Chiral Rabi model with a Kerr term: lowest level of a sector

A doublet (σz = ±1, σ₊ = σ₋† = |↑⟩⟨↓|) couples to untruncated oscillators a and b. In units of a's quantum,
H = a†a + b†b + 0.25σz + 0.2a†²a² + 1.5(aσ₊ + a†σ₋) + 1.5(b†σ₊ + bσ₋).
Enclose the lowest energy E among the states that H connects to |0,0,↓⟩ (no quanta in a, none in b).

Bounds are rounded outwards (lower ones down, upper ones up). Gaps, misses and percentage errors come from the printed numbers.

aσ₊ annihilates |0,0,↓⟩, and b†σ₊ and a†σ₋ alternately generate |0,0,↓⟩, |0,1,↑⟩, |1,1,↓⟩, |1,2,↑⟩, |2,2,↓⟩, …. In this chain d(n) = ⟨n|H|n⟩ and β(n) = ⟨n−1|H|n⟩², counting sites from 0.
|j,j,↓⟩: d(2j) = j + j − 0.25 + 0.2j(j−1) = 0.2j² + 1.8j − 0.25, β(2j) = 2.25j.
|j,j+1,↑⟩: d(2j+1) = j + (j+1) + 0.25 + 0.2j(j−1) = 0.2j² + 1.8j + 1.25, β(2j+1) = 2.25(j+1).
Thus d = −0.25, 1.25, 1.75, 3.25, 4.15, 5.65, 6.95, 8.45, … and β = 0, 2.25, 2.25, 4.5, 4.5, 6.75, 6.75, 9, ….

For any weight q > 0, a link can lower the energy by at most qψ(n)² + (β/q)ψ(n−1)², by a completed square. So H ≥ diag R, with R(n) = d(n) − q(n) − β(n+1)/q(n+1) and q(0) = 0. The weights q(2j) = 1.5j and q(2j+1) = 1.5(j+1) give
R(2j) = 0.2j² + 1.8j − 0.25 − 1.5j − 1.5 = 0.2j² + 0.3j − 1.75,
R(2j+1) = 0.2j² + 1.8j + 1.25 − 1.5(j+1) − 1.5 = 0.2j² + 0.3j − 1.75.
So R = −1.75, −1.75, −1.25, −1.25, −0.35, … and E ≥ R(0) = −1.75.

Now keep sites 0 to 6 exact. For the tail, q(2j) = 2j and q(2j+1) = 2(j+1) give
R(2j) = 0.2j² + 1.8j − 0.25 − 2j − 1.125 = 0.2j² − 0.2j − 1.375,
R(2j+1) = 0.2j² + 1.8j + 1.25 − 2(j+1) − 1.125 = 0.2j² − 0.2j − 1.875.
Beyond site 6, R(n) ≥ R(7) = −0.675 ≥ x = −1.548, so there the pivots of H − x, eliminated inwards by p(n) = d(n) − x − β(n+1)/p(n+1), are at least q(n). From q(7) = 8, rounding down:
p(6): 8.498 − 9/8 → 7.373
p(5): 7.198 − 6.75/7.373 → 6.282
p(4): 5.698 − 6.75/6.282 → 4.623
p(3): 4.798 − 4.5/4.623 → 3.824
p(2): 3.298 − 4.5/3.824 → 2.121
p(1): 2.798 − 2.25/2.121 → 1.737
p(0): 1.298 − 2.25/1.737 → 0.002
All are positive, so E ≥ −1.548. The state ψ = (50, −43, 31, −17, 8, −3, 1) has Σψ² = 5673 and Σdψ² = −625 + 2311.25 + 1681.75 + 939.25 + 265.6 + 50.85 + 6.95 = 4630.65, and the links subtract 2(2150√2.25 + 1333√2.25 + 527√4.5 + 136√4.5 + 24√6.75 + 3√6.75) ≥ 13402.1, so ⟨H⟩ ≤ (4630.65 − 13402.1)/5673 ≤ −1.546.

The coupling lowers the level by S = d(0) − E ≈ 1.30. Each row is a separate certificate, whose pivots keep more digits than the worked ones.
last site kept | lower (pivots) | upper (chain cut there) | gap/S | time
1 | −1.88 (tail) | −1.17 | 0.55 | 4 ms
2 | −1.88 (tail) | −1.40 | 0.37 | 3 ms
4 | −1.5473 | −1.5378 | 0.0073 | 4 ms
6 | −1.54670 | −1.54647 | 1.8e-4 | 6 ms
8 | −1.5466595 | −1.5466575 | 1.5e-6 | 4 ms
10 | −1.5466590166 | −1.5466590088 | 6.0e-9 | 4 ms
(tail): set by the least R further out.

The bound −1.75 misses by 16% of S, of which 62% is ⟨R⟩ − R(0) and 38% the dropped squares. Uncertified, ⟨a†a⟩ ≈ 0.242, ⟨b†b⟩ ≈ 0.624 and ⟨σz⟩ ≈ −0.235.

Second-order perturbation theory about site 0 gives −0.25 − 2.25/1.5 ≈ −1.750, which is too low by 16% of S. Fourth order adds (2.25/1.5²)(2.25/1.5 − 2.25/2) ≈ 0.375, and the sum, −1.375, is too high by 13% of S.

With the couplings scaled by λ, new round weights, and the miss and S taken from each row's upper bound:
λ | bound from the least R | E | its miss/S
0.25 | −0.34375 | [−0.34237, −0.34236] | 1.5%
0.5 | −0.6250 | [−0.6059, −0.6058] | 5.4%
1.5 | −3.275 | [−2.936, −2.935] | 13%
2 | −5.250 | [−4.697, −4.696] | 12%
3 | −9.850 | [−9.103, −9.102] | 8.5%